Anticommuting sets for the XY model on an infinite decorated chain of three sites per cell

Each site has a spin ½ with Pauli matrices X, Y, Z, and a string is a product of these. H is the sum of h over all shifts of the site numbers by multiples of 3. Enclose the ground-state energy per cell, e₀, for
  (a) h = −2X₁X₂ − 4X₁X₃ − 2X₁X₄ − X₂X₄ − 4Y₁Y₂ − 3Y₁Y₃ − 3Y₁Y₄ − 4Y₂Y₄
  (b) h = −X₁X₂ − 3X₁X₃ − 2X₁X₄ − 3X₂X₄ − 3Y₁Y₂ − 3Y₁Y₃ − Y₁Y₄ − Y₂Y₄
  (c) h = X₁X₂ + X₁X₃ − X₁X₄ + X₂X₄ − Y₁Y₂ − Y₁Y₃ − 2Y₁Y₄ − Y₂Y₄

Bounds are rounded outwards (lower ones down, upper ones up). Percentages come from the rounded numbers as printed.

(a) Giving each term its own lowest eigenvalue, e₀ ≥ −23. After averaging the state over shifts, a string and its shifts have the same mean. These terms anticommute:
  X₁X₂ with Y₁Y₃, Y₁Y₄, Y₂Y₄
  X₁X₃ with Y₁Y₂, Y₁Y₄
  X₁X₄ with Y₁Y₂, Y₁Y₃, Y₂Y₄, Y₄Y₅, Y₄Y₆, Y₄Y₇
  X₂X₄ with Y₁Y₂, Y₁Y₄, Y₄Y₅, Y₄Y₆, Y₄Y₇
  Y₁Y₄ with X₄X₅, X₄X₆, X₄X₇
  Y₂Y₄ with X₄X₅, X₄X₆, X₄X₇
A sum Σ aP of mutually anticommuting strings squares to Σ a², so it is at least −√(Σ a²). Splitting the terms into such groups,
  −2X₁X₂ − 3Y₁Y₃ ≥ −√(4 + 9) = −√13
  −4Y₁Y₂ − 4X₁X₃ ≥ −√(16 + 16) = −4√2
  −2X₁X₄ − 4Y₂Y₄ ≥ −√(4 + 16) = −2√5
  −X₂X₄ − 3Y₁Y₄ ≥ −√(1 + 9) = −√10
and e₀ ≥ −4√2 − 2√5 − √10 − √13 ≥ −16.8969.

Putting a = ⟨P⟩ gives Σ⟨P⟩² ≤ 1 on any such set. These inequalities can be added with weights, even where the sets overlap. The weighted sets
  5 × {X₁X₃, Y₁Y₂}
  4 × {X₁X₂, Y₁Y₃}
  2 × {X₁X₃, Y₁Y₄}
  2 × {X₂X₄, Y₁Y₄}
  4 × {X₁X₄, Y₂Y₄}
  1 × {Y₂Y₄, X₄X₆}
add up to 4⟨X₁X₂⟩² + 8⟨X₁X₃⟩² + 4⟨X₁X₄⟩² + 2⟨X₂X₄⟩² + 5⟨Y₁Y₂⟩² + 4⟨Y₁Y₃⟩² + 4⟨Y₁Y₄⟩² + 5⟨Y₂Y₄⟩² ≤ 18. By Cauchy–Schwarz, with each squared coupling divided by its coefficient in that sum,
  ⟨h⟩² ≤ 18·(4/4 + 16/8 + 4/4 + 1/2 + 16/5 + 9/4 + 9/4 + 16/5) = 1386/5,
so e₀ ≥ −16.6494.

For an upper bound, take the state (unnormalized, with Z = 1 on ↑), repeated every three sites:
  4|↑↑↑⟩ + 6i|↑↑↓⟩ + 5i|↑↓↑⟩ − 6|↑↓↓⟩ + 6i|↓↑↑⟩ − 5|↓↑↓⟩ − 6|↓↓↑⟩ − 4i|↓↓↓⟩ on sites 1, 2 and 3, with ⟨X₁⟩ = ⟨X₂⟩ = 0, ⟨Y₁⟩ = ⟨Y₁Y₂⟩ = 108/113, ⟨Y₂⟩ = ⟨Y₁Y₃⟩ = 112/113, ⟨X₁X₂⟩ = 12/113, ⟨X₁X₃⟩ = 32/113
A term's mean is the product of its parts' means in the blocks. This gives ⟨h⟩ = −2·(12/113) − 4·(32/113) − 4·(108/113) − 3·(112/113) − 3·(108/113)·(108/113) − 4·(112/113)·(108/113) ≤ −14.6711.

Hence −16.6494 ≤ e₀ ≤ −14.6711, a gap of 13% of the trial energy's depth below the spectrum's mean (at 0). A ring of 12 sites gives −14.834 (uncertified).

(b) Term by term, e₀ ≥ −17. Grouping the terms,
  −X₁X₂ − Y₁Y₄ ≥ −√(1 + 1) = −√2
  −3Y₁Y₂ − 3X₁X₃ ≥ −√(9 + 9) = −3√2
  −2X₁X₄ − Y₂Y₄ ≥ −√(4 + 1) = −√5
  −3X₂X₄ − 3Y₄Y₆ ≥ −√(9 + 9) = −3√2
and e₀ ≥ −7√2 − √5 ≥ −12.1356.

The weighted sets
  4 × {X₁X₃, Y₁Y₂}
  2 × {X₁X₂, Y₁Y₃}
  4 × {X₁X₄, Y₁Y₃}
  3 × {X₂X₄, Y₁Y₂}
  2 × {X₂X₄, Y₁Y₄}
  2 × {Y₂Y₄, X₄X₆}
  1 × {X₂X₄, Y₄Y₆}
add up to 2⟨X₁X₂⟩² + 6⟨X₁X₃⟩² + 4⟨X₁X₄⟩² + 6⟨X₂X₄⟩² + 7⟨Y₁Y₂⟩² + 7⟨Y₁Y₃⟩² + 2⟨Y₁Y₄⟩² + 2⟨Y₂Y₄⟩² ≤ 18. By Cauchy–Schwarz,
  ⟨h⟩² ≤ 18·(1/2 + 9/6 + 4/4 + 9/6 + 9/7 + 9/7 + 1/2 + 1/2) = 1017/7,
so e₀ ≥ −12.0535.

For an upper bound, take the state, repeated every three sites:
  2|↑↑↑⟩ − 5|↑↑↓⟩ − 4|↑↓↑⟩ + 5|↑↓↓⟩ − 5|↓↑↑⟩ + 4|↓↑↓⟩ + 5|↓↓↑⟩ − 2|↓↓↓⟩ on sites 1, 2 and 3, with ⟨X₁⟩ = −6/7, ⟨Y₁⟩ = ⟨Y₂⟩ = 0, ⟨X₂⟩ = −33/35, ⟨X₁X₂⟩ = 6/7, ⟨X₁X₃⟩ = 33/35, ⟨Y₁Y₂⟩ = 2/7, ⟨Y₁Y₃⟩ = 17/35
This gives ⟨h⟩ = −6/7 − 3·(33/35) − 2·(−6/7)·(−6/7) − 3·(−33/35)·(−6/7) − 3·(2/7) − 3·(17/35) = −2424/245 ≤ −9.8938.

Hence −12.0535 ≤ e₀ ≤ −9.8938, a gap of 22% of the trial energy's depth below the spectrum's mean (at 0). A ring of 12 sites gives −10.174.

(c) Term by term, e₀ ≥ −9. Grouping the terms,
  X₁X₂ − Y₁Y₃ ≥ −√(1 + 1) = −√2
  −Y₁Y₂ + X₁X₃ ≥ −√(1 + 1) = −√2
  −X₁X₄ − Y₂Y₄ ≥ −√(1 + 1) = −√2
  X₂X₄ − 2Y₁Y₄ ≥ −√(1 + 4) = −√5
and e₀ ≥ −3√2 − √5 ≥ −6.4788.

The weighted sets
  4 × {X₁X₃, Y₁Y₂}
  3 × {X₁X₂, Y₁Y₃}
  1 × {X₁X₄, Y₁Y₃}
  2 × {X₁X₂, Y₁Y₄}
  1 × {X₁X₃, Y₁Y₄}
  5 × {X₂X₄, Y₁Y₄}
  4 × {X₁X₄, Y₂Y₄}
add up to 5⟨X₁X₂⟩² + 5⟨X₁X₃⟩² + 5⟨X₁X₄⟩² + 5⟨X₂X₄⟩² + 4⟨Y₁Y₂⟩² + 4⟨Y₁Y₃⟩² + 8⟨Y₁Y₄⟩² + 4⟨Y₂Y₄⟩² ≤ 20. By Cauchy–Schwarz,
  ⟨h⟩² ≤ 20·(1/5 + 1/5 + 1/5 + 1/5 + 1/4 + 1/4 + 4/8 + 1/4) = 41,
so e₀ ≥ −√41 ≥ −6.4032.

For an upper bound, take the state, repeated every three sites:
  −7i|↑↑↑⟩ − 6|↑↑↓⟩ − 5|↑↓↑⟩ + 6i|↑↓↓⟩ − 6|↓↑↑⟩ + 5i|↓↑↓⟩ + 6i|↓↓↑⟩ + 7|↓↓↓⟩ on sites 2, 4 and 6, with ⟨X₂⟩ = ⟨X₄⟩ = 0, ⟨Y₂⟩ = −72/73, ⟨Y₄⟩ = −71/73, ⟨X₂X₄⟩ = ⟨X₄X₆⟩ = −12/73, ⟨Y₂Y₄⟩ = ⟨Y₄Y₆⟩ = 72/73
This gives ⟨h⟩ = −12/73 − 12/73 − (−71/73)·(−72/73) − 72/73 − 2·(−71/73)·(−71/73) − 72/73 ≤ −5.1525.

Hence −6.4032 ≤ e₀ ≤ −5.1525, a gap of 24% of the trial energy's depth below the spectrum's mean (at 0). A ring of 12 sites gives −5.337.